Is FZnCl linear or bent?

Let ρ be the departure of the F–Zn–Cl angle of FZnCl from 180°, in radians, and model the bend as motion in a whole plane with radius ρ. In cm⁻¹,

H = −0.689∇² + V, V = 6556ρ² − 447ρ⁴ + 101ρ⁶.

V was fitted to MP2/def2-TZVPP energies along a relaxed scan to ρ = 0.8 (rms error under 0.5 cm⁻¹), and K = 0.689 comes from the mass-weighted length of that path's inner part; the rounded numbers define H. Its levels E(n, ℓ) have n radial nodes and angular momentum ℓ. Bound γ = 1 − 4[E(0,1) − E(0,0)]/[E(1,0) − E(0,0)], which is −1 for a harmonic linear molecule and +1 for a rigidly bent one. All claims are about this model, not about experiment.

Bounds, including derived ones, are rounded outwards (lower ones down, upper ones up). Slacks come from the printed numbers.

V is lowest at 180°, with harmonic quantum 2√(0.689·6556) = 134.4. Put t = ρ². The uncertainty relation in sector ℓ is ⟨−∇²⟩⟨t⟩ ≥ (ℓ + 1)², so a line under V(t) gives a bound. V exceeds its tangent at t = b by (−447 + 202b + 101t)(t − b)², which is nonnegative only for b ≥ 2.21. For ℓ = 0, b = 2.213 gives −0.13 + 2√(0.689·6061.4808), so E(0,0) ≥ 129.1. For ℓ = 1, b = 2.213 gives −0.13 + 4√(0.689·6061.4808), so E(0,1) ≥ 258. For ℓ = 2, b = 2.213 gives −0.13 + 6√(0.689·6061.4808), so E(0,2) ≥ 387.

From above, the radial function ρ^p exp(−kt) has ⟨tʲ⟩ = (p + 1)…(p + j)/(2k)ʲ and kinetic energy 2Kk(1 + ℓ²/p), or 2Kk at ℓ = 0. For ℓ = 0, p = 0 and k = 48.7 give kinetic energy 67.10860 and ⟨V⟩ = 67.31006 − 0.09424 + 0.00066, so E(0,0) ≤ 134.3251. For ℓ = 1, p = 1 and k = 48.7 give kinetic energy 134.21720 and ⟨V⟩ = 134.62012 − 0.28271 + 0.00262, so E(0,1) ≤ 268.5573. For ℓ = 2, p = 2 and k = 48.6 give kinetic energy 200.91240 and ⟨V⟩ = 202.34568 − 0.56775 + 0.00660, so E(0,2) ≤ 402.6970.

Barta's bound, the least local energy Hψ/ψ of a nodeless radial function, can follow the shape of V. The function exp(−45.536t)(1 + 0.728t)^(−4.4) has local energy

(134.325 + 191.819t + 259.229t² − 103.925t³ − 89.8468t⁴ + 53.5284t⁵)/(1 + 0.728t)²,

which dips to 134.3066 at t = 0.01 and 138.4894 at t = 1.5. The table gives its minimum, checked by Sturm's theorem, and each bound's slack, which is its distance to the opposite bound in the last row of the final table, relative to the zero-point energy 134.3.

ℓ | Barta's function | bound | slack | slack of the tangent | slack from above
0 | exp(−45.536t)(1 + 0.728t)^(−4.4) | 134.306 | 0.014% | 3.9% | 3.0×10⁻⁵%
1 | ρ exp(−43.143t)(1 + 0.31t)^(−18) | 268.5530 | 0.0031% | 7.9% | 0.00012%
2 | ρ² exp(−44.297t)(1 + 0.396t)^(−11) | 402.26 | 0.33% | 12% | 0.00022%

E(1,0) has a node, so Barta's bound does not reach it. Write V = −93.104 + 6102.67ρ² + (17.6 + 101ρ²)(ρ² − 2.3)², and replace the square of R = ρ² − 2.3 by RPR ≤ R², where P projects on N states of the oscillator in front (and likewise for ρR, with ρ times those states), as Bazley and Fox do. That lowers every level and leaves a finite matrix. With Ritz values from above, in N + 2 states:

N | E(0,0) | E(0,1) | E(0,2) | E(1,0) | γ | time
1 | [134.247, 134.326] | [268.39, 268.56] | [402.44, 402.70] | [301, 403] | [−2.3, −0.9] | 10 ms
2 | [134.32501, 134.32507] | [268.55699, 268.55715] | [402.69640, 402.69672] | [402.29, 402.61] | [−1.0038, −1.0013] | 10 ms
3 | [134.32506, 134.32507] | [268.55714, 268.55715] | [402.69670, 402.69672] | [402.60385, 402.60430] | [−1.00139, −1.00137] | 10 ms

So in this model FZnCl is close to the linear limit. E(1,0) − E(0,2), which is zero for an oscillator, lies in [−0.09287, −0.09240].

Gaps and ratios use the printed bounds unless stated. Intermediate decimals and uncertified values are each rounded from full precision. The verdict uses the row N = 3.